Counting the bound states of the well (1 + r²)e^(−r²)

In the continuum in three dimensions, H = −∇² + V(r) (ħ = 1, mass ½), with V(r) = −120(1 + r²)e^(−r²). For E = 0, −30 and −70, limit the number N(ℓ) of levels below E with angular momentum ℓ, and the total Σ(2ℓ + 1)N(ℓ).

Limits and their constants are rounded outwards to the digits shown (lower ones down, upper ones up), before being turned into whole counts. The tables' limits and the percentages come from the printed numbers.

In t = ln r, N(ℓ) counts the levels of −d²/dt² − q below −λ², where λ = ℓ + ½ and q = r²(E − V). At E = 0, q = 120r²(1 + r²)e^(−r²), which peaks at r ≈ 1.3. As q ≤ 100.8 ≤ 10.5², only ℓ ≤ 9 can count (Hardy). Each nodal interval needs its own share of ∫q₊^p dt, where q₊ = max(q, 0) (Bargmann for p = 1, otherwise Glaser–Martin–Grosse–Thirring):
∫q₊ dt = 120, times 1/2, gives N ≤ 60.00/λ
∫q₊² dt = 8100, times 3/16, gives N ≤ 1519/λ³
∫q₊⁴ dt = 56573437.5, times 945/8192, gives N ≤ 6527000/λ⁷
∫√q₊ dt ≈ 18.597, times 2/π, gives N ≤ 11.84, as V is monotonic (Calogero–Cohn)
Solvable wells in t, with y ∝ r^b, give both limits. Morse's c + A(2y − y²) has ⌈(√A − √(λ² − c))/|b| − ½⌉ levels. Pöschl and Teller's c + Ay/(1 + y)² has ⌈(√(A + b²/4) − 2√(λ² − c))/b − ½⌉ levels. A negative count means none. Interval arithmetic proves:
(a) Aimed at ℓ = 6, y = (r/1.3)^(5/4) allows q ≥ −52.86 + 150(2y − y²), so N ≥ ⌈9.297 − 4√(λ² + 52.86)/5⌉.
(b) Aimed at ℓ = 0, y = (r/1.3)² allows q ≥ 100(2y − y²), so N ≥ ⌈4.500 − λ/2⌉.
(c) Aimed at ℓ = 6, y = (r/1.2)⁴ allows q ≤ 22.18 + 344y/(1 + y)², so N ≤ ⌈4.164 − √(λ² − 22.18)/2⌉ for λ² > 22.18.
(d) Aimed at ℓ = 0, y = (r/1.1)^(5/2) allows q ≤ 0.15 + 440y/(1 + y)², so N ≤ ⌈7.906 − 4√(λ² − 0.15)/5⌉.
The table has the three integral limits that depend on λ, which are to be rounded down, and the lettered ones, which are to be rounded up. Then come the range that all the limits prove, Calogero and Cohn's included, and the true N from a validated node count.
ℓ | p=1 | p=2 | p=4 | (a) | (b) | (c) | (d) | proved | N
0 | 120 | 12200 | 836000000 | 3.46 | 4.25 | none | 7.66 | 5–8 | 6
1 | 40.0 | 451 | 383000 | 3.35 | 3.75 | none | 6.75 | 4–7 | 5
2 | 24.0 | 97.3 | 10700 | 3.14 | 3.25 | none | 5.94 | 4–6 | 5
3 | 17.2 | 35.5 | 1020 | 2.84 | 2.75 | none | 5.13 | 3–6 | 4
4 | 13.4 | 16.7 | 175 | 2.45 | 2.25 | none | 4.32 | 3–5 | 3
5 | 10.91 | 9.13 | 42.9 | 2.003 | 1.75 | 2.75 | 3.52 | 3 | 3
6 | 9.24 | 5.54 | 13.4 | 1.49 | 1.25 | 1.93 | 2.72 | 2 | 2
7 | 8.00 | 3.61 | 4.89 | 0.94 | 0.75 | 1.25 | 1.92 | 1–2 | 2
8 | 7.06 | 2.48 | 2.04 | 0.34 | 0.25 | 0.63 | 1.12 | 1 | 1
9 | 6.32 | 1.78 | 0.94 | −0.28 | −0.25 | 0.04 | 0.32 | 0 | 0
The total, 207, is bracketed by 5 + 12 + 20 + 21 + 27 + 33 + 26 + 15 + 17 = 176 and 8 + 21 + 30 + 42 + 45 + 33 + 26 + 30 + 17 = 252. For ℓ ≤ 9, Bargmann alone allows 1176, and all the integrals 518. Numerically, as λ rises from ½, N drops at λ ≈ 0.87, 2.55, 4.22, 5.90, 7.57 and 9.23. These have Σλ ≈ 30.34 and Σλ³ ≈ 1518, which are 51% and 99.9% of their Lieb–Thirring limits, 60.00 and 1519.

At E = −30, q = 120r²(1 + r²)e^(−r²) − 30r², which peaks at r ≈ 1.1 and vanishes at 1.64. As q ≤ 59.46 ≤ 8.5², only ℓ ≤ 7 can count. The integrals are about 60.548, 2420.5, 5909300 and 12.241, so N ≤ 30.28/λ, 453.9/λ³, 681700/λ⁷ and 7.80.
(a) Aimed at ℓ = 0, y = (r/1.1)² allows q ≥ −0.05 + 56(2y − y²), so N ≥ ⌈3.241 − √(λ² + 0.05)/2⌉.
(b) Aimed at ℓ = 5, y = r⁶ allows q ≤ 21.78 + 200y/(1 + y)², so N ≤ ⌈1.910 − √(λ² − 21.78)/3⌉ for λ² > 21.78.
(c) Aimed at ℓ = 0, y = (r/0.98)^(5/2) allows q ≤ 0.12 + 244y/(1 + y)², so N ≤ ⌈5.769 − 4√(λ² − 0.12)/5⌉.
ℓ | p=1 | p=2 | p=4 | (a) | (b) | (c) | proved | N
0 | 60.6 | 3640 | 87300000 | 2.96 | none | 5.49 | 3–6 | 4
1 | 20.2 | 135 | 39900 | 2.48 | none | 4.61 | 3–5 | 3
2 | 12.2 | 29.1 | 1120 | 1.98 | none | 3.79 | 2–4 | 3
3 | 8.66 | 10.6 | 106 | 1.48 | none | 2.99 | 2–3 | 2
4 | 6.73 | 4.99 | 18.3 | 0.98 | none | 2.18 | 1–3 | 2
5 | 5.51 | 2.73 | 4.48 | 0.48 | 0.94 | 1.38 | 1 | 1
6 | 4.66 | 1.66 | 1.40 | −0.02 | 0.41 | 0.58 | 0–1 | 1
7 | 4.04 | 1.08 | 0.52 | −0.52 | −0.04 | −0.22 | 0 | 0
The total, 84, is bracketed by 3 + 9 + 10 + 14 + 9 + 11 = 56 and 6 + 15 + 20 + 21 + 27 + 11 + 13 = 113.

At E = −70, q = 120r²(1 + r²)e^(−r²) − 70r², which peaks at r ≈ 0.85 and vanishes at 1.19. As q ≤ 21.94 ≤ 5.5², only ℓ ≤ 4 can count. The integrals are about 20.701, 300.96, 99119 and 7.0206, so N ≤ 10.36/λ, 56.43/λ³, 11440/λ⁷ and 4.47.
(a) Aimed at ℓ = 3, y = (r/0.85)² allows q ≥ −2.19 + 24(2y − y²), so N ≥ ⌈1.949 − √(λ² + 2.19)/2⌉.
(b) Aimed at ℓ = 0, y = (r/0.82)² allows q ≥ −0.09 + 18(2y − y²), so N ≥ ⌈1.621 − √(λ² + 0.09)/2⌉.
(c) Aimed at ℓ = 3, y = (r/0.82)⁴ allows q ≤ 4.21 + 72y/(1 + y)², so N ≤ ⌈1.680 − √(λ² − 4.21)/2⌉ for λ² > 4.21.
(d) Aimed at ℓ = 0, y = (r/0.69)³ allows q ≤ 0.19 + 104y/(1 + y)², so N ≤ ⌈2.936 − 2√(λ² − 0.19)/3⌉.
ℓ | p=1 | p=2 | p=4 | (a) | (b) | (c) | (d) | proved | N
0 | 20.8 | 452 | 1470000 | 1.16 | 1.32 | none | 2.78 | 2–3 | 2
1 | 6.91 | 16.8 | 670 | 0.89 | 0.85 | none | 1.98 | 1–2 | 2
2 | 4.15 | 3.62 | 18.8 | 0.49 | 0.36 | 0.97 | 1.30 | 1 | 1
3 | 2.96 | 1.32 | 1.78 | 0.04 | −0.14 | 0.27 | 0.63 | 1 | 1
4 | 2.31 | 0.62 | 0.31 | −0.42 | −0.64 | −0.32 | −0.04 | 0 | 0
The total, 20, is bracketed by 2 + 3 + 5 + 7 = 17 and 3 + 6 + 5 + 7 = 21.